Bounds on the lowest ⁴Σ⁺ and ⁴Π levels of three electrons on charges 5/2 and 3/4 at R = 0.8 bohr

Three electrons move in the continuum around fixed point charges: X(1) and X(2) are a distance R apart, where R = 0.8. In atomic units Ĥ = h₁ + h₂ + h₃ + 1/r₁₂ + 1/r₁₃ + 1/r₂₃, with h = −∇²/2 − (5/2)/r_X(1) − (3/4)/r_X(2). Energies omit the Coulomb energy among the centres, (15/8)/0.8 ≈ 2.344. The point group is C∞v, of whose rotations about the z axis only multiples of 45° are used to sort the states. In each of the sectors ⁴Σ⁺ (totally symmetric) and ⁴Π (transforming like x), the levels are E₀ ≤ E₁ ≤ …, with each multiplet counted once. Enclose E₀.

Bounds are rounded outwards (lower ones and ρ down, upper ones up). Percentage gaps come from the printed numbers.

The simplest bound unites the centres. With the hydrogen-like g_A = −∇²/2 − 3.25/r_A, h = (10/13)g_X(1) + (3/13)g_X(2), so dropping the repulsion and filling each g's shells gives at least −7.921875 for quartets (1s 2s 2p). The states of h below −0.28 are counted by the eigenvalues above 1 of its Birman–Schwinger kernel. Expanding that in 1300 Sturmians, with a bound on the rest, shows that eigenvalue number 31 is at most 0.886, so there are only 30: 10×σ + 6×π + 3×δ + φ. Gaussian orbitals |i⟩ approximate those, and 5×σ + 3×π + δ more allow for correlation. Bounds on their residuals prove h ≥ Σ eᵢ|i⟩⟨i| − 0.28(1 − P), where P projects on all 43. These are the main ones used below, with their radius about the centre of charge, their mean inverse distance from each kind of centre (which shows where they sit) and their e:

orbital | √⟨r²⟩ | ⟨1/r_X(1)⟩ | ⟨1/r_X(2)⟩ | e
1σ | 0.674 | 2.53 | 1.31 | −4.056
2σ | 1.56 | 0.90 | 1.11 | −1.466
1π | 1.79 | 0.75 | 0.68 | −1.247
3σ | 2.27 | 0.70 | 0.52 | −1.145
4σ | 3.9 | 0.38 | 0.43 | −0.624
5σ | 3.4 | 0.37 | 0.38 | −0.597
2π | 3.4 | 0.36 | 0.37 | −0.591
1δ | 3.5 | 0.35 | 0.35 | −0.579
3π | 4.3 | 0.34 | 0.32 | −0.566
6σ | 4.8 | 0.33 | 0.27 | −0.533
1φ | 5.9 | 0.20 | 0.20 | −0.329

Without repulsion a configuration has its bare energy, the sum of its e. Bazley's projection restores part of the repulsion: by Cauchy–Schwarz, 1/r₁₂ is at least the operator that is (Q r₁₂ Q)⁻¹ on a set Q of orbital pairs and 0 elsewhere. One use of it is to split Ĥ into pairs, as half the sum of hᵢ + hⱼ + 2/rᵢⱼ. Each term is then above −4.368 (³Σ⁺) as a triplet. That gives (3/2)(−4.368) ≥ −6.552 for quartets, whose three pairs are all triplets. With the three projected repulsions kept together, a state with an electron outside P is only known to lie above the other two electrons' bound plus that electron's −0.28. That is a ceiling on the bounds, at −4.870 − 0.28 = −5.150 for quartets. With all pairs in Q, the sectors with the lowest bounds are:

sector | lowest configuration | bare | configurations | E₀ ≥
⁴Σ⁺ | 1σ 2σ 3σ | −4.056 − 1.466 − 1.145 = −6.667 | 1265 | −5.210
⁴Π | 1σ 2σ 1π | −4.056 − 1.466 − 1.247 = −6.769 | 2070 | −5.168
⁴Σ⁻ | 1σ (1π)² | −4.056 − 1.247 − 1.247 = −6.550 | 1020 | ceiling
⁴Δ | 1σ 2σ 1δ | −4.056 − 1.466 − 0.579 = −6.101 | 1523 | ceiling
⁴Φ | 1σ 1π 1δ | −4.056 − 1.247 − 0.579 = −5.882 | 1030 | ceiling
⁴Γ | 1σ 1π 1φ | −4.056 − 1.247 − 0.329 = −5.632 | 405 | ceiling
⁴Γ′ | 1σ 1π 1φ | −4.056 − 1.247 − 0.329 = −5.632 | 405 | ceiling

The next bare energies in ⁴Σ⁺ are 1σ 2σ 4σ at −6.146, 1σ 2σ 5σ at −6.119 and 1σ 2σ 6σ at −6.055. The next bare energies in ⁴Π are 1σ 1π 3σ at −6.448, 1σ 2σ 2π at −6.113 and 1σ 2σ 3π at −6.088. With Q limited to pairs of the lowest orbitals (25 s in all), the ceiling and the first two levels' bounds are:

orbitals | ⁴Σ⁺ ceiling | E₀ ≥ | E₁ ≥ | ⁴Π ceiling | E₀ ≥ | E₁ ≥
2 | −5.584 | −6.068 | −5.896 | −5.584 | −6.450 | −6.170
4 | −5.482 | −6.068 | −5.827 | −5.482 | −5.899 | −5.794
5 | −5.199 | −5.544 | −5.517 | −5.199 | −5.511 | −5.486
7 | −5.189 | −5.443 | −5.340 | −5.189 | −5.501 | −5.476
13 | −5.189 | −5.443 | −5.270 | −5.189 | −5.273 | −5.242
17 | −5.185 | −5.255 | −5.213 | −5.185 | −5.238 | −5.238
30 | −5.184 | −5.253 | ceiling | −5.184 | −5.210 | ceiling
36 | −5.170 | −5.237 | ceiling | −5.170 | −5.195 | ceiling
43 | −5.150 | −5.210 | ceiling | −5.150 | −5.168 | ceiling

For a normalized ψ of K symmetrized correlated Gaussians, λ = ⟨Ĥ⟩ is an upper bound and r = (Ĥ − λ)ψ is the residual. If λ < ρ ≤ E₁, then (Ĥ − E₀)(Ĥ − ρ) ≥ 0, which gives Temple's E₀ ≥ λ − ‖r‖²/(ρ − λ). Even with half its kinetic energy, h is certified to stay above −7.3. So with T the electrons' kinetic energy and any s > 0, Ĥ + c ≥ (T + s)/2 for c = 21.9 + s/2. Dividing the product by Ĥ + c discounts the residual's short wavelengths, and gives the weighted bound E₀ ≥ λ − μ(ρ + c)/(ρ − λ) for a certified μ ≥ 2⟨r|(T + s)⁻¹|r⟩. Both norms are rounded up far enough to cover the rounding of λ.

⁴Σ⁺ has ρ = −5.15, s = 5 and c = 24.4:

K | λ | ‖r‖² | μ | Temple's bound | weighted bound | seconds
4 | −5.076 | 8.78 | 0.104 | no bound | no bound | 0.2
8 | −5.154 | 7.81 | 0.0671 | −1957.7 | −328.073 | 0.5
16 | −5.186 | 4.67 | 0.0197 | −135.0 | −15.721 | 1.1
32 | −5.196 | 3.14 | 0.00652 | −73.5 | −7.925 | 2.9
64 | −5.199 | 1.52 | 0.00171 | −36.3 | −5.871 | 11
128 | −5.2002 | 0.898 | 0.000376 | −23.1 | −5.3444 | 36
256 | −5.2004 | 0.516 | 9.13×10⁻⁵ | −15.5 | −5.2353 | 130

In the last row ρ − λ = 0.0504, so the weighted bound subtracts 9.13×10⁻⁵·19.25/0.0504 ≤ 0.0349.

⁴Π has ρ = −5.15, s = 5 and c = 24.4 (its Gaussians also reach ⁴Φ, which Bazley's bound puts above −5.150):

K | λ | ‖r‖² | μ | Temple's bound | weighted bound | seconds
4 | −5.055 | 8.80 | 0.0786 | no bound | no bound | 0.5
8 | −5.105 | 6.95 | 0.0556 | no bound | no bound | 1.1
16 | −5.137 | 4.66 | 0.0259 | no bound | no bound | 3.1
32 | −5.150 | 3.63 | 0.0102 | no bound | no bound | 7.1
64 | −5.155 | 1.89 | 0.00347 | −383.2 | −18.515 | 20
128 | −5.157 | 0.951 | 0.000930 | −141.1 | −7.715 | 71
256 | −5.157 | 0.630 | 0.000226 | −95.2 | −5.779 | 270

In the last row ρ − λ = 0.007, so the weighted bound subtracts 0.000226·19.25/0.007 ≤ 0.622.

Here are the lower bounds together. In brackets is each one's gap to the best upper bound, relative to the mean electron repulsion (1.233 for ⁴Σ⁺, 1.270 for ⁴Π).

method | ⁴Σ⁺ | ⁴Π
united centres | −7.922 (221%) | −7.922 (218%)
bare | −6.667 (119%) | −6.769 (127%)
pairs | −6.552 (110%) | −6.552 (110%)
Bazley, 43 orbitals | −5.210 (0.78%) | −5.168 (0.87%)
Temple | −15.5 (835%) | −95.2 (7090%)
weighted | −5.2353 (2.8%) | −5.779 (49%)
E₀ ∈ | [−5.210, −5.2004] | [−5.168, −5.157]

⁴Π − ⁴Σ⁺ is in [0.0324, 0.053], and the first row whose bound on ⁴Π proves that order is "Bazley, 43 orbitals". The lowest quartet is ⁴Σ⁺, as the same methods give ⁴Π ≥ −5.168 and at least −5.150 in every other sector. The last trial functions have these means, which are not bounds (Σ runs over the electrons or their pairs, and equivalent centres are averaged):

state | kinetic energy | r₁₂ | Σ1/rᵢⱼ | Σ1/r_X(1) | Σ1/r_X(2)
⁴Σ⁺ | 4.503 | 3.14 | 1.233 | 3.629 | 2.484
⁴Π | 4.478 | 3.02 | 1.270 | 3.621 | 2.471